The lowest level of charges 8 and 3 in a plane at R = 0.045, by local energies

In atomic units and in the 2D continuum, one electron has h = −∇²/2 − 8/r₁ − 3/r₂, with the two centres fixed 0.045 apart. Bound its lowest energy E.

Final and intermediate bounds are rounded outwards (lower ones down, upper ones up), with their coefficients and those of P rounded in the safe direction. Gaps come from the printed bounds.

1. The united atom. Giving the centres 8/11 and 3/11 of the kinetic energy makes h an average of two atoms of charge 11, whose lowest level here has n = 1/2: E ≥ −11²/(1/2) = −242.

2. Separation. Put ξ = (r₁ + r₂)/0.045, η = (r₂ − r₁)/0.045, x = (1 − η)/2 and ψ = (ξ + c)^σ·e^(βη − pξ)P(x), with σ = 0.495/(2p) − 1/2. Then hψ/ψ + 2p²/0.045² = (GP/P − f)/(2r₁r₂), where y = 1/(ξ + c),
f = σ[2pc + σ − 2(p(c² − 1) + c(σ − 1/2))y + (σ − 1)(c² − 1)y²] and GP = x(1 − x)(4(p² − β²)P + 4βP′ − P″) + (1 − 2x)((β − 0.225)P − (1/2)P′).
By Barta's inequality, P > 0 and GP ≥ P·max f prove that h is at least −2p²/R², with R the distance between the centres. P comes from the power series, and a polynomial is nonnegative on [0, 1] if its coefficients' running sums are.
At p = 0.45, σ = 0.495/0.9 − 1/2 = 0.05, and c = 1.3 gives f ≤ 0.061 + 0.0275y − 0.0327y² ≤ 0.0668 for 0 < y ≤ 1/2.3.
With β = 0.175, P = 1 − 0.234x + 0.139x² has GP − 0.0668P = 0.0002 + 0.0000312x + 0.0263898x² + 0.0757375x³ − 0.0955625x⁴, with running sums 0.0002, 0.0002312, 0.026621, 0.1023585, 0.006796.
So E ≥ −2·0.45²/0.045² = −200.
At p = 0.4468, σ = 0.495/0.8936 − 1/2 ≈ 0.053939, and c = 1.3 gives f ≤ 0.06557 + 0.02930y − 0.03521y² ≤ 0.07167 for 0 < y ≤ 1/2.3.
With β = 0.125, P = 1 − 0.3434x + 0.1599x² − 0.0152x³ + 0.0061x⁴ has GP − 0.07167P = 0.00003 + 0.000172438x + 0.000299409336x² + 0.000128733168x³ − 0.000364457096x⁴ + 0.004697246448x⁵ − 0.004489727856x⁶, with running sums 0.00003, 0.000202438, 0.000501847336, 0.000630580504, 0.000266123408, 0.004963369856, 0.000473642.
So E ≥ −2·0.4468²/0.045² ≥ −197.166.

3. The reverse inequality. If GP ≤ fP everywhere, ψ is a trial state with energy at most −2p²/0.045². With c = 1.3, p = 0.443 gives f ≥ 0.071044 + 0.031461y − 0.038120y² ≥ 0.07104.
With β = 0.125, P = 1 − 0.34208x + 0.15597x² − 0.01518x³ + 0.00559x⁴ − 0.00018x⁵ has GP − 0.07104P = −0.0000246368x − 0.00000054048x² + 0.00000952x³ − 0.000207304x⁴ + 0.00002502912x⁵ − 0.00375480192x⁶ + 0.00013004928x⁷, with running sums 0, −0.0000246368, −0.00002517728, −0.00001565728, −0.00022296128, −0.00019793216, −0.00395273408, −0.0038226848.
So E ≤ −2·0.443²/0.045² ≤ −193.826.

Result: −197.166 ≤ E ≤ −193.826. Relative to the trial state's total binding, 193.826, the gaps are 24.9% (united atom), 3.2% (P of degree 2) and 1.7% (P of degree 4). Numerical separation gives −196.943 (uncertified), 0.223 above the lower bound and 3.117 below the upper. At p = 0.4468, the best functions of ξ and η would have max f ≈ 0.071455 and min GP/P ≈ 0.071952 (uncertified), where the proof has 0.07167 for both.
With the centres' own energy 24/0.045, the total lies between 336.167 and 339.508, at least 464.167 above the separated limit −128.

Second case. One electron has h = −∇²/2 − 8/r₁ − 3/r₂, with the two centres fixed 0.09 apart.

1. The united atom. As in the last case.

2. Separation. Put ξ = (r₁ + r₂)/0.09, η = (r₂ − r₁)/0.09, x = (1 − η)/2 and ψ = (ξ + c)^σ·e^(βη − pξ)P(x), with σ = 0.99/(2p) − 1/2. Then hψ/ψ + 2p²/0.09² = (GP/P − f)/(2r₁r₂), where y = 1/(ξ + c),
f = σ[2pc + σ − 2(p(c² − 1) + c(σ − 1/2))y + (σ − 1)(c² − 1)y²] and GP = x(1 − x)(4(p² − β²)P + 4βP′ − P″) + (1 − 2x)((β − 0.45)P − (1/2)P′).
At p = 0.84, σ = 0.99/1.68 − 1/2 ≈ 0.089286, and c = 1.2 gives f ≤ 0.1880 + 0.0221y − 0.0357y² ≤ 0.1915 for 0 < y ≤ 1/2.2.
With β = 0.4, P = 1 − 0.49x + 0.37x² has GP − 0.1915P = 0.0035 + 0.016735x + 0.057869x² + 0.729864x³ − 0.807488x⁴, with running sums 0.0035, 0.020235, 0.078104, 0.807968, 0.00048.
So E ≥ −2·0.84²/0.09² = −1568/9 ≥ −174.223.
At p = 0.8271, σ = 0.99/1.6542 − 1/2 ≈ 0.098477, and c = 1.18 gives f ≤ 0.20192 + 0.02940y − 0.03483y² ≤ 0.20813 for 0 < y ≤ 1/2.18.
With β = 0.3, P = 1 − 0.717x + 0.452x² − 0.094x³ + 0.048x⁴ has GP − 0.20813P = 0.00037 − 0.00024315x + 0.00098483212x² + 0.00604968116x³ − 0.00609243144x⁴ + 0.12144562488x⁵ − 0.11406612672x⁶, with running sums 0.00037, 0.00012685, 0.00111168212, 0.00716136328, 0.00106893184, 0.12251455672, 0.00844843.
So E ≥ −2·0.8271²/0.09² ≥ −168.913.
At p = 0.8257, σ = 0.99/1.6514 − 1/2 ≈ 0.099491, and c = 1.18 gives f ≤ 0.20378 + 0.02957y − 0.03515y² ≤ 0.21000 for 0 < y ≤ 1/2.18.
With β = 0.3, P = 1 − 0.72x + 0.4474x² − 0.0962x³ + 0.0462x⁴ − 0.0012x⁵ + 0.0028x⁶ has GP − 0.21000P = 0.00012196x + 0.0003462288x² − 0.000449823896x³ + 0.002020502544x⁴ + 0.000010167104x⁵ + 0.014590419096x⁶ − 0.00985151216x⁷ − 0.006627941488x⁸, with running sums 0, 0.00012196, 0.0004681888, 0.000018364904, 0.002038867448, 0.002049034552, 0.016639453648, 0.006787941488, 0.00016.
So E ≥ −2·0.8257²/0.09² ≥ −168.341.

3. The reverse inequality. If GP ≤ fP everywhere, ψ is a trial state with energy at most −2p²/0.09². With c = 1.18, p = 0.8221 gives f ≥ 0.208549 + 0.030003y − 0.035979y² ≥ 0.20854.
With β = 0.3, P = 1 − 0.71708x + 0.44098x² − 0.09523x³ + 0.04443x⁴ − 0.00151x⁵ + 0.00246x⁶ + 0.00014x⁷ has GP − 0.20854P = −0.0000204968x − 0.0000343205712x² − 0.0000417970616x³ − 0.0001030359044x⁴ − 0.0001052488376x⁵ − 0.0000285122216x⁶ + 0.0003150771508x⁷ − 0.0065706732448x⁸ − 0.0003280751096x⁹, with running sums 0, −0.0000204968, −0.0000548173712, −0.0000966144328, −0.0001996503372, −0.0003048991748, −0.0003334113964, −0.0000183342456, −0.0065890074904, −0.0069170826.
So E ≤ −2·0.8221²/0.09² ≤ −166.876.

Result: −168.341 ≤ E ≤ −166.876. Relative to the trial state's total binding, 166.876, the gaps are 45.0% (united atom), 4.4% (P of degree 2), 1.2% (P of degree 4) and 0.88% (P of degree 6). Numerical separation gives −168.253 (uncertified). At p = 0.8257, the best functions of ξ and η would have max f ≈ 0.209898 and min GP/P ≈ 0.210338 (uncertified), where the proof has 0.21000 for both.
With the centres' own energy 24/0.09, the total lies between 98.325 and 99.791, at least 226.325 above the separated limit −128.